A one-dimensional cluster A₂BC with contact forces

The real line holds two bosons A of mass 2, one particle B of mass 1 and one particle C of mass 1. H = Σpᵢ²/2mᵢ + Σgᵢⱼδ(xᵢ − xⱼ) over six pairs (ħ = 1), where g(AA) = −2, g(AB) = −4, g(AC) = 1 and g(BC) = −3. Is A₂BC stable, and where is the bottom E of its spectrum?

Decimal bounds, including those on the margin of stability, are rounded outwards (lower ones down, upper ones up). Percentages come from the printed bounds.

A pair of reduced mass μ has the cusp exp(−κ|x|), with κ = −μg: κ(AA) = 2 × 1 = 2, κ(AB) = 4 × 2/3 = 8/3, κ(AC) = −1 × 2/3 = −2/3 and κ(BC) = 3 × 1/2 = 3/2. So A₂ is bound at −½ × 2 × 2 = −2, AB is bound at −½ × 8/3 × 4 = −16/3 and BC is bound at −½ × 3/2 × 3 = −9/4.

Hall–Post: the internal kinetic energy is the sum of the pairs' relative ones with weights (mᵢ + mⱼ)/6, and each weight divides that pair's energy. Dropping the AC repulsion leaves E ≥ −2/(2/3) − 2 × (16/3)/(1/2) − (9/4)/(1/3) = −373/12 ≥ −31.0834.

Barta: E is at least the least Hψ/ψ of any positive ψ. The product ψ of the six cusps cancels every δ, and decays in each gap at the rate a = Σκ of the pairs spanning it. With vᵢ = −∂ᵢ ln ψ/mᵢ, the six orderings up to reflection have
ordering | a | v | Hψ/ψ = −Σ½mv² | probability, rounded to sum to 1
AABC | 4, 4, 1/6 | −2, 0, 23/6, 1/6 | −4 − 529/72 − 1/72 = −409/36 | 0.4493
AACB | 4, 4, 41/6 | −2, 0, −17/6, 41/6 | −4 − 289/72 − 1681/72 = −1129/36 | 0.0110
ABAC | 4, 11/2, 1/6 | −2, −3/2, 8/3, 1/6 | −4 − 9/8 − 64/9 − 1/72 = −49/4 | 0.3268
ABCA | 4, 11/2, 4 | −2, −3/2, 3/2, 2 | −4 − 9/8 − 9/8 − 4 = −41/4 | 0.0136
ACAB | 4, 11/2, 41/6 | −2, −3/2, −2/3, 41/6 | −4 − 9/8 − 4/9 − 1681/72 = −347/12 | 0.0080
BAAC | 41/6, 11/2, 1/6 | −41/6, 2/3, 8/3, 1/6 | −1681/72 − 4/9 − 64/9 − 1/72 = −371/12 | 0.1913
The least value, in AACB, proves E ≥ −1129/36 ≥ −31.3612. The probabilities go as 1/Πa, and averaging with their unrounded values gives E ≤ −189531/12044 ≤ −15.7365.

The v need not be a gradient. Squaring ∂ᵢ + mᵢvᵢ proves E ≥ −max Σ½mv² whenever the separation speeds of two neighbours, before and after their exchange, add up to at least −2g: 4 for AA, 8 for AB, −2 for AC and 6 for BC. The optimum rounds to this, with v reversed and negated in mirror images.
ordering | v | Σ½mv²
AABC | −2.61, −0.61, 4.08, 2.34 | 18.2452
AACB | −1.45, 0.55, −2.97, 4.77 | 18.1919
ABAC | −3.07, −0.41, 2.9, 0.77 | 18.2154
ABCA | −3.12, −0.75, 2.25, 2.38 | 18.2113
ACAB | −1.5, −1.8, −0.28, 5.35 | 18.25965
BAAC | −5.17, 0.17, 2.17, 0.47 | 18.2127
In BAAC, for instance, BA has 5.34 + 2.66 = 8 with ABAC, AA has 2 × 2 = 4 and AC has −1.7 − 0.3 = −2 with BACA. Hence E ≥ −18.25965.

For an upper bound, let the rate in a gap depend freely on the two groups that it separates: a = 5 for A–ABC, 5.7 for B–A₂C, 0.92 for C–A₂B, 5.2 for A₂–BC and 5.8 for AB–AC.
ordering | probability, rounded to sum to 1 | v | Σ½mv² | contacts Σga
AABC | 0.3170 | −2.5, −0.1, 4.28, 0.92 | 15.84 | −10 − 20.8 − 2.76 = −33.56
AACB | 0.0512 | −2.5, −0.1, −0.5, 5.7 | 22.63 | −10 + 5.2 − 17.1 = −21.9
ABAC | 0.2843 | −2.5, −0.8, 2.44, 0.92 | 12.95 | −20 − 23.2 + 0.92 = −42.28
ABCA | 0.0523 | −2.5, −0.8, 0.8, 2.5 | 13.14 | −20 − 17.4 + 5 = −32.4
ACAB | 0.0459 | −2.5, −0.8, 0.05, 5.7 | 22.82 | 5 + 5.8 − 22.8 = −12
BAAC | 0.2493 | −5.7, −0.05, 2.44, 0.92 | 22.62 | −22.8 − 11.6 + 0.92 = −33.48
The unrounded entries give E ≤ −17.1358, and sums of 3, 8 and 24 such functions, with identical particles told apart and then symmetrized, give −17.2687, −17.3901 and −17.4339 (0.79 s).

Against E ≤ −17.4339, relative gaps are 78% for Hall–Post, 80% for Barta and 4.5% for the unrounded v, whose bound is −18.2211 (8 ms). Dropping the AC repulsion lowers that to −20.133. Uncertified, the optimum's multipliers (and the trial state) give probability 0.252 (0.295) to AABC, 0.246 (0.269) to ABAC and 0.293 (0.268) to BAAC, the trial state's three likeliest orderings, while ⟨δ⟩ is 3.08 (3.22) for AA, 3.38 (3.34) for AB, 0.55 (0.75) for AC and 1.46 (1.07) for BC.

The same bound on the fragments gives thresholds of at least −16.8651 for C + A₂B, at least −7.4048 for A + ABC, −16/3 for AB + AC, −17/4 for A₂ + BC and at least −2.0001 for B + A₂C. So A₂BC is stable, by at least 0.5688, or about 3.3% of |E|.